Is there a gap in a qutrit chain with the moves 01 ↔ 21, 02 ↔ 11 and 10 ↔ 20?

Each site of an infinite chain has the states |0⟩, |1⟩, |2⟩, and H = Σhᵢ, where hᵢ acts on 2 consecutive sites as P₁ + P₂ + P₃ + 2P₄, with orthogonal projectors on
P₁: 3|01⟩ − 2|21⟩
P₂: 3|02⟩ − |11⟩
P₃: 2|10⟩ − |20⟩
P₄: |12⟩
Bound Δ, the infimum of the positive spectrum over all finite defects and domain walls between zero-energy states.

All bounds are rounded outwards (lower ones down, upper ones up). The percentage width comes from the printed bounds, as does the percentage after “at least”, which is rounded down.

Up to period 3, the repeating patterns on which no term acts are 0 and 2.

Upper bounds. H maps a finite defect in such patterns only to other shapes and positions of it, and any positive level among these is at least Δ. A search of hundreds of defects for low levels gave this example:
- …222 12101 000… reaches more than 1000 shapes. Keeping 3, 10, 40, 200, 1000 of them, always adding the narrowest neighbour (widths up to 5, 5, 5, 6, 7), and minimizing ⟨H²⟩/⟨H⟩, which ignores zero modes, gives Δ ≤ 3.27, 0.0483, 0.02835, 0.0282294, 0.0282290.

On 3 sites, h₁+h₂ splits the strings on which it acts into connected classes:
001 002 011 021 102 111 202 211: [[90,0,0,−60,0,0,0,0], [0,117,−39,0,0,0,0,0], [0,−39,103,0,0,0,0,−60], [−60,0,0,157,0,−39,0,0], [0,0,0,0,221,−39,−52,0], [0,0,0,−39,−39,26,0,0], [0,0,0,0,−52,0,143,−39], [0,0,−60,0,0,0,−39,53]]/130, eigenvalues 0, 0.0418, 0.475, 0.695, 1, …
010 020 110 120 210 220: [[194,−52,0,0,−60,0], [−52,143,−39,0,0,0], [0,−39,117,−52,0,0], [0,0,−52,286,0,0], [−60,0,0,0,144,−52], [0,0,0,0,−52,26]]/130, eigenvalues 0.0257, 0.542, 0.882, 1.26, …
012 212: [[35,−6], [−6,30]]/13, eigenvalues 2, 3
022 112: [[9,−3], [−3,21]]/10, characteristic polynomial 5x² − 15x + 9, eigenvalues (15 − 3√5)/10, (15 + 3√5)/10
100 200: [[4,−2], [−2,1]]/5, eigenvalues 0, 1
101 121 201 221: [[97,−30,−26,0], [−30,150,0,0], [−26,0,58,−30], [0,0,−30,20]]/65, characteristic polynomial 845x⁴ − 4225x³ + 6500x² − 3120x + 72, eigenvalues 0.0243, 0.896, 1.55, 2.53
122: 2

Lower bounds. Let εₘ be the least nonzero level of m consecutive terms with open ends. Terms more than 1 apart commute, so their products are ≥ 0, and ‖h‖ ≤ 2. Squaring the block and adding its translates, as Knabe did, then gives Δ ≥ (mεₘ − 2)/(m − 1), which no length below makes positive. More flexibly, a semidefinite program makes Σᵢⱼhᵢhⱼ/(m − |i − j|) − γΣhᵢ/m + Y⊗1 − 1⊗Y ≥ 0 on the block, where Y acts on the excited states of m − 1 terms, within each class of strings that they connect. Over all translates Y cancels and only distant products are missing, so H² ≥ γH and Δ ≥ γ.
m | largest matrix | εₘ ≥ | in the class of | unknowns in Y | γ | seconds
2 | 8 | 0.0242 | 101 | 4 | fails (≈ −0.91) | 0.03
3 | 24 | 0.0192 | 0001 | 67 | fails (≈ −0.00080) | 0.07
4 | 72 | 0.0257 | 01000 | 624 | 0.028136 | 0.5
5 | 216 | 0.0257 | 010000 | 5403 | 0.0282258 | 32

What mattered at m = 4. Each version of that inequality is limited by a worst block state (uncertified), whose products at distance 0, 1, … add up to about the best γ, in units of its energy. With Y = 0 it has 50, 50, ≈0, ≈0% of its energy on successive terms, whereas Y forces equal shares.
version | % of its energy in the leading parts of h | products by distance | γ
Y = 0 | P₃: 50, P₁: 41, P₂: 9, the rest: <1 | 1.002, −1.301, ≈0, ≈0 | none
no products beyond distance 1 | P₃: 50, P₁: 42, P₂: 8, the rest: <1 | 1.002, −1.059 | none
full | P₃: 47, P₁: 47, P₂: 6, the rest: <1 | 1.0015, −1.0392, 0.0629, 0.0029 | 0.028136

So 0.0282258 ≤ Δ ≤ 0.0282290, a width of 0.011% of the upper bound. The level ε₅ ≤ 0.0258, with 50, 50, ≈0, ≈0, ≈0% of its energy on successive terms, lies at least 8.5% below Δ: the ends put it inside the bulk gap.